Kerr modes with hopping on a bow tie

The a are boson annihilation operators, with no limit on the numbers n = a†a. Enclose the lowest eigenvalue E₀ of
  (a) H = 2a₁†a₁ + 2a₂†a₂ + a₃†a₃ + a₄†a₄ + a₅†a₅ + a₁†²a₁² + a₂†²a₂² + a₃†²a₃² + 3a₄†²a₄² + 3a₅†²a₅² − (2a₂†a₁ + 4a₃†a₁ + 2a₁² + 6a₃†a₂ + 2a₂² + 6a₄†a₃ + 6a₅†a₃ + 4a₅†a₄ + h.c.)
  (b) H = −8a₁†a₁ − 8a₂†a₂ + a₃†a₃ − 8a₄†a₄ − 8a₅†a₅ + a₁†²a₁² + a₂†²a₂² + a₃†²a₃² + a₄†²a₄² + a₅†²a₅² − (a₂†a₁ + 2a₃†a₁ + 8a₁² + 2a₃†a₂ + 8a₂² + 2a₄†a₃ + 2a₅†a₃ + 8a₃² + a₅†a₄ + 8a₄² + 8a₅² + h.c.)
  (c) H = 6a₁†a₁ + 6a₂†a₂ + 6a₄†a₄ + 6a₅†a₅ + 3a₁†²a₁² + 3a₂†²a₂² + a₃†²a₃² + 3a₄†²a₄² + 3a₅†²a₅² − (2a₂†a₁ + 3a₃†a₁ + 2a₁² + 3a₃†a₂ + 2a₂² + 3a₄†a₃ + 3a₅†a₃ + 2a₃² + 2a₅†a₄ + 2a₄² + 2a₅² + h.c.)

Bounds are rounded outwards (lower ones down, upper ones up). Percentages come from the rounded numbers as printed.

(a) With |A|² = A†A, put each term that changes the n's into a square:
  2|a₁ − a₂|² = 2a₁†a₁ + 2a₂†a₂ − (2a₂†a₁ + h.c.)
  (1/3)|4a₁ − 3a₃|² = (16/3)a₁†a₁ + 3a₃†a₃ − (4a₃†a₁ + h.c.)
  (3/10)|5a₂ − 4a₃|² = (15/2)a₂†a₂ + (24/5)a₃†a₃ − (6a₃†a₂ + h.c.)
  |2a₃ − 3a₄|² = 4a₃†a₃ + 9a₄†a₄ − (6a₄†a₃ + h.c.)
  |2a₃ − 3a₅|² = 4a₃†a₃ + 9a₅†a₅ − (6a₅†a₃ + h.c.)
  4|a₄ − a₅|² = 4a₄†a₄ + 4a₅†a₅ − (4a₅†a₄ + h.c.)
  (2/5)|−5 + a₁²|² = 10 + (2/5)a₁†²a₁² − (2a₁² + h.c.)
  (1/3)|−6 + a₂²|² = 12 + (1/3)a₂†²a₂² − (2a₂² + h.c.)
Since a†²a² = n(n − 1), what is left is −22 and a function of each whole number n:
  (3/5)n₁(n₁ − 1) − (16/3)n₁ ≥ −44/3, at n₁ = 5
  (2/3)n₂(n₂ − 1) − (15/2)n₂ ≥ −25, at n₂ = 6
  n₃(n₃ − 1) − (74/5)n₃ ≥ −312/5, at n₃ = 8
  3n₄(n₄ − 1) − 12n₄ ≥ −18, at n₄ = 2
  3n₅(n₅ − 1) − 12n₅ ≥ −18, at n₅ = 2
The squares are nonnegative, so adding all this gives E₀ ≥ −2401/15 ≥ −160.0667.

For an upper bound, take coherent states with α = (2.2, 2.4, 2.6, 1.6, 1.6), which replace each a and a† by its α. Then ⟨H⟩ = 2·4.84 + 2·5.76 + 6.76 + 2.56 + 2.56 + 23.4256 + 33.1776 + 45.6976 + 3·6.5536 + 3·6.5536 − 4·5.28 − 8·5.72 − 4·4.84 − 12·6.24 − 4·5.76 − 12·4.16 − 12·4.16 − 8·2.56 = −129.7776.

Hence −160.0667 ≤ E₀ ≤ −129.7776, a gap of 23% of the trial energy's depth below the vacuum (at 0).

(b) Take
  |a₁ − a₂|² = a₁†a₁ + a₂†a₂ − (a₂†a₁ + h.c.)
  2|a₁ − a₃|² = 2a₁†a₁ + 2a₃†a₃ − (2a₃†a₁ + h.c.)
  2|a₂ − a₃|² = 2a₂†a₂ + 2a₃†a₃ − (2a₃†a₂ + h.c.)
  2|a₃ − a₄|² = 2a₃†a₃ + 2a₄†a₄ − (2a₄†a₃ + h.c.)
  2|a₃ − a₅|² = 2a₃†a₃ + 2a₅†a₅ − (2a₅†a₃ + h.c.)
  |a₄ − a₅|² = a₄†a₄ + a₅†a₅ − (a₅†a₄ + h.c.)
  (2/3)|−12 + a₁²|² = 96 + (2/3)a₁†²a₁² − (8a₁² + h.c.)
  (2/3)|−12 + a₂²|² = 96 + (2/3)a₂†²a₂² − (8a₂² + h.c.)
  (8/11)|−11 + a₃²|² = 88 + (8/11)a₃†²a₃² − (8a₃² + h.c.)
  (2/3)|−12 + a₄²|² = 96 + (2/3)a₄†²a₄² − (8a₄² + h.c.)
  (2/3)|−12 + a₅²|² = 96 + (2/3)a₅†²a₅² − (8a₅² + h.c.)
What is left is −472 and
  (1/3)n₁(n₁ − 1) − 11n₁ ≥ −289/3, at n₁ = 17
  (1/3)n₂(n₂ − 1) − 11n₂ ≥ −289/3, at n₂ = 17
  (3/11)n₃(n₃ − 1) − 7n₃ ≥ −533/11, at n₃ = 13
  (1/3)n₄(n₄ − 1) − 11n₄ ≥ −289/3, at n₄ = 17
  (1/3)n₅(n₅ − 1) − 11n₅ ≥ −289/3, at n₅ = 17
So E₀ ≥ −905.7879.

For an upper bound, take coherent states with α = (3.5, 3.5, 3.5, 3.5, 3.5). Then ⟨H⟩ = −8·12.25 − 8·12.25 + 12.25 − 8·12.25 − 8·12.25 + 150.0625 + 150.0625 + 150.0625 + 150.0625 + 150.0625 − 2·12.25 − 4·12.25 − 16·12.25 − 4·12.25 − 16·12.25 − 4·12.25 − 4·12.25 − 16·12.25 − 2·12.25 − 16·12.25 − 16·12.25 = −854.4375.

Hence −905.7879 ≤ E₀ ≤ −854.4375, a gap of 6.0% of the trial energy's depth below the vacuum (at 0).

(c) Take
  2|a₁ − a₂|² = 2a₁†a₁ + 2a₂†a₂ − (2a₂†a₁ + h.c.)
  (3/2)|2a₁ − a₃|² = 6a₁†a₁ + (3/2)a₃†a₃ − (3a₃†a₁ + h.c.)
  (3/2)|2a₂ − a₃|² = 6a₂†a₂ + (3/2)a₃†a₃ − (3a₃†a₂ + h.c.)
  (3/2)|a₃ − 2a₄|² = (3/2)a₃†a₃ + 6a₄†a₄ − (3a₄†a₃ + h.c.)
  (3/2)|a₃ − 2a₅|² = (3/2)a₃†a₃ + 6a₅†a₅ − (3a₅†a₃ + h.c.)
  2|a₄ − a₅|² = 2a₄†a₄ + 2a₅†a₅ − (2a₅†a₄ + h.c.)
  2|−1 + a₁²|² = 2 + 2a₁†²a₁² − (2a₁² + h.c.)
  2|−1 + a₂²|² = 2 + 2a₂†²a₂² − (2a₂² + h.c.)
  (2/5)|−5 + a₃²|² = 10 + (2/5)a₃†²a₃² − (2a₃² + h.c.)
  2|−1 + a₄²|² = 2 + 2a₄†²a₄² − (2a₄² + h.c.)
  2|−1 + a₅²|² = 2 + 2a₅†²a₅² − (2a₅² + h.c.)
What is left is −18 and
  n₁(n₁ − 1) − 2n₁ ≥ −2, at n₁ = 1
  n₂(n₂ − 1) − 2n₂ ≥ −2, at n₂ = 1
  (3/5)n₃(n₃ − 1) − 6n₃ ≥ −18, at n₃ = 5
  n₄(n₄ − 1) − 2n₄ ≥ −2, at n₄ = 1
  n₅(n₅ − 1) − 2n₅ ≥ −2, at n₅ = 1
So E₀ ≥ −44.

For an upper bound, take coherent states with α = (1, 1, 2.2, 1, 1). Then ⟨H⟩ = 6 + 6 + 6 + 6 + 3 + 3 + 23.4256 + 3 + 3 − 4 − 6·2.2 − 4 − 6·2.2 − 4 − 6·2.2 − 6·2.2 − 4·4.84 − 4 − 4 − 4 = −36.7344.

Hence −44 ≤ E₀ ≤ −36.7344, a gap of 20% of the trial energy's depth below the vacuum (at 0).